Energy bounds for the spin-1 Ising–XX chain with bonds from the substitution A → AB, B → AAB

An infinite chain has spins Sₙ of length 1 (ħ = 1). A bond of type A adds SᶻₙSᶻₙ₊₁ to H, and one of type B adds 0.5 (SˣₙSˣₙ₊₁ + SʸₙSʸₙ₊₁). The letters are those of the infinite word that A → AB, B → AAB generates. Bound the ground-state energy per site, e.

Bounds are rounded outwards (lower ones down, upper ones up). Gaps come from the printed bounds.

The word begins ABAABABABAABABAABABAABAB. The letter counts transform by [[1, 2], [1, 1]], with leading eigenvalue 1 + √2, so A and B have frequencies 2 − √2 and −1 + √2. Counting longer words in the substituted ones gives theirs likewise. Share each term equally among the windows of three spins that hold it. H is the sum of the windows' operators, so e is at least the mean of their lowest levels.

bonds | frequency | operator | lowest level
AA | 3 − 2√2 | 0.5 Sᶻ₁Sᶻ₂ + 0.5 Sᶻ₂Sᶻ₃ | −1
AB | −1 + √2 | 0.5 Sᶻ₁Sᶻ₂ + 0.25 (Sˣ₂Sˣ₃ + Sʸ₂Sʸ₃) | −√6/4 ≈ −0.61237
BA | −1 + √2 | 0.25 (Sˣ₁Sˣ₂ + Sʸ₁Sʸ₂) + 0.5 Sᶻ₂Sᶻ₃ | −√6/4 ≈ −0.61237

So e ≥ −0.6789.

On four spins equal shares give −0.6783. Shares may depend on the word, if they still add up along the chain. These optimized and rounded ones do better:

bonds | frequency | operator | lowest level
AAB | 3 − 2√2 | Sᶻ₂Sᶻ₃ + 0.25 (Sˣ₃Sˣ₄ + Sʸ₃Sʸ₄) | −3√2/4 ≈ −1.0607
ABA | −1 + √2 | 0 | 0
BAA | 3 − 2√2 | 0.25 (Sˣ₁Sˣ₂ + Sʸ₁Sʸ₂) + Sᶻ₂Sᶻ₃ | −3√2/4 ≈ −1.0607
BAB | −4 + 3√2 | 0.25 (Sˣ₁Sˣ₂ + Sʸ₁Sʸ₂) + Sᶻ₂Sᶻ₃ + 0.25 (Sˣ₃Sˣ₄ + Sʸ₃Sʸ₄) | −1.1441

So e ≥ −0.6416.

On five spins equal shares give −0.6597. These optimized and rounded ones do better:

bonds | frequency | operator | lowest level
AABA | 3 − 2√2 | 0.6 Sᶻ₂Sᶻ₃ + 0.14 (Sˣ₃Sˣ₄ + Sʸ₃Sʸ₄) + 0.02 Sᶻ₄Sᶻ₅ | −√1059/50 ≈ −0.6508
ABAA | 3 − 2√2 | 0.02 Sᶻ₁Sᶻ₂ + 0.16 (Sˣ₂Sˣ₃ + Sʸ₂Sʸ₃) + 0.6 Sᶻ₃Sᶻ₄ | −0.66
ABAB | −4 + 3√2 | 0.02 Sᶻ₁Sᶻ₂ + 0.14 (Sˣ₂Sˣ₃ + Sʸ₂Sʸ₃) + 0.48 Sᶻ₃Sᶻ₄ + 0.12 (Sˣ₄Sˣ₅ + Sʸ₄Sʸ₅) | −0.5734
BAAB | 3 − 2√2 | 0.1 (Sˣ₁Sˣ₂ + Sʸ₁Sʸ₂) + 0.38 Sᶻ₂Sᶻ₃ + 0.38 Sᶻ₃Sᶻ₄ + 0.1 (Sˣ₄Sˣ₅ + Sʸ₄Sʸ₅) | −√411/25 ≈ −0.8109
BABA | −4 + 3√2 | 0.12 (Sˣ₁Sˣ₂ + Sʸ₁Sʸ₂) + 0.48 Sᶻ₂Sᶻ₃ + 0.12 (Sˣ₃Sˣ₄ + Sʸ₃Sʸ₄) + 0.02 Sᶻ₄Sᶻ₅ | −0.5616

So e ≥ −0.6395.

From above, cut the chain into blocks in symmetrized ground states, so that cut bonds average to zero. For example, open blocks have ground energies −1.000 for A, −0.707 for B, −2.225 for AAB, −2.121 for ABA and −1.618 for BAB. Optimized cuts give e ≤ −0.443 for blocks of up to 2 spins, −0.594 for 4, −0.610 for 6, −0.619 for 8 and −0.624 for 10. With up to six, the main blocks are ABAA (43% of the spins), AABA (43%) and ABA (14%). After 8 substitutions A and B become blocks of 985 and 1393 spins that tile the chain with the frequencies of A and B. On them, matrix-product states of bond dimension 16 have energies of at most −627.489 and −887.455, so the mean energy over the mean length gives e ≤ −0.63706.

In the optimized lower bounds below, each window may pass to the next any operator on their common spins, which can beat the shares printed above. A gap is the distance to −0.63706, as a fraction of |e| ≈ 0.63706.

spins | words | equal shares | gap | optimized | gap | time
3 | 3 | −0.6789 | 6.6% | −0.6455 | 1.3% | 0.1 s
4 | 4 | −0.6783 | 6.5% | −0.6416 | 0.71% | 0.3 s
5 | 5 | −0.6597 | 3.6% | −0.63793 | 0.14% | 2 s

Hence −0.63793 ≤ e ≤ −0.63706. The lower bound comes from the optimized windows of five spins in this table, by a separate certificate that is not printed.